Three proposed lower bounds for masses 2, 1 and 4 and charges −1, −1 and 12

In the 3D continuum (ħ = 1), three particles with masses 2, 1 and 4 and charges −1, −1 and 12 have
H = p₁²/4 + p₂²/2 + p₃²/8 + 1/r₁₂ − 12/r₁₃ − 12/r₂₃.
E is the bottom of the spectrum at zero total momentum.
Test these claims.
(a) With reduced masses the bare state is exp(−16r₁₃ − 9.6r₂₃), where ⟨r₁₂⟩ ≤ 0.1869. Bazley's projection gives E ≥ −153.6 + min(1/0.1869, 43.2).
(b) p₃² = (p₁ + p₂)² ≤ 2p₁² + 2p₂² decouples the particles, with masses 1 and 2/3. Dropping the repulsion, E ≥ −1·12²/2 − (2/3)·12²/2.
(c) Particle 1 has at least −96, and screens particle 2's attraction from 12 to 11, so E ≥ −96 − 0.8·11²/2.

Final and intermediate bounds are rounded outwards (lower ones down, upper ones up) unless marked otherwise, with their coefficients rounded in the safe direction. The gap comes from the printed bounds.

1. A trial state. Any state's mean energy bounds E from above. Put r₁₂ = x + y, r₁₃ = x + z, r₂₃ = y + z, with volume r₁₂r₁₃r₂₃ dx dy dz. For the weight exp(−αx − βy − γz), let Π = αβγ. In units of 1/Π³, the overlap (the integral of 1) is 2(α + β + γ)(αβ + αγ + βγ) − 4Π, and the integral of 1/r₁₂ is 2α²β² + (α + β + γ)Π. By parts, ψ = e^(−F) has ⟨p²⟩ = ⟨∇²F⟩/2. Take ψ = exp(−r₁₂/2 − 11r₁₃/2 − 3r₂₃).
ψ² has (α, β, γ) = (12, 7, 17), Π = 1428 and overlap 2·36·407 − 4·1428 = 23592. 1/r₁₂ gives 2·84² + 51408 = 65520, 1/r₁₃ gives 2·204² + 51408 = 134640 and 1/r₂₃ gives 2·119² + 51408 = 79730.
Then p₁² gives (1/2)·65520 + (11/2)·134640 = 773280, p₂² gives (1/2)·65520 + 3·79730 = 271950 and p₃² gives (11/2)·134640 + 3·79730 = 979710. The kinetic energy is (1/4)·773280 + (1/2)·271950 + (1/8)·979710 = 1807035/4 and the net attraction is −65520 + 12·134640 + 12·79730 = 2506920.
Multiplying the exponents by λ gives ⟨H⟩ ≤ 19.1489λ² − 106.261λ. At λ ≈ 2.775, E ≤ −106.261²/(4·19.1489) ≤ −147.41.

2. A bound that holds. Since p₃² = (p₁ + p₂)² = p₁²/3 − p₂²/2 + (3/2)((2/3)p₁ + p₂)², the kinetic energy is at least that of masses 12/7 and 8/7 around a fixed centre. Without 1/r₁₂ the ground state is exp(−144r₁₃/7 − 96r₂₃/7), at −864/7 − 576/7 = −1440/7, and the next level is 432/7 higher. The bare ground state has ⟨r₁₂⟩ = 3/(288/7) + 3/(192/7) − (3·(144/7)² + 7·(144/7)·(96/7) + 3·(96/7)²)/(2·(240/7)³) ≤ 0.1351, so by Cauchy–Schwarz 1/r₁₂ is at least 1/0.1351 times its projector. That lifts this one state and leaves the next level where it is.
E ≥ −1440/7 + min(1/0.1351, 432/7) ≥ −198.32.

3. The claims.
(a) comes to about −148.25, which the bounds here don't decide. The argument fails. That state isn't an eigenfunction without repulsion. The term (1/4)p₁·p₂ takes both signs, and a correlated state can make it negative.
(b) comes to −120, and is false: the trial state lies at least 27.41 below it. That raises the kinetic energy, where a lower bound has to lower it.
(c) comes to −144.4, and is false: the trial state lies at least 3.01 below it. By Newton's theorem 1/r₂₃ is the most that a spherical cloud can repel, so this is an upper bound.

Result: −198.32 ≤ E ≤ −147.41. The gap is 34.5% of the trial state's total binding, 147.41.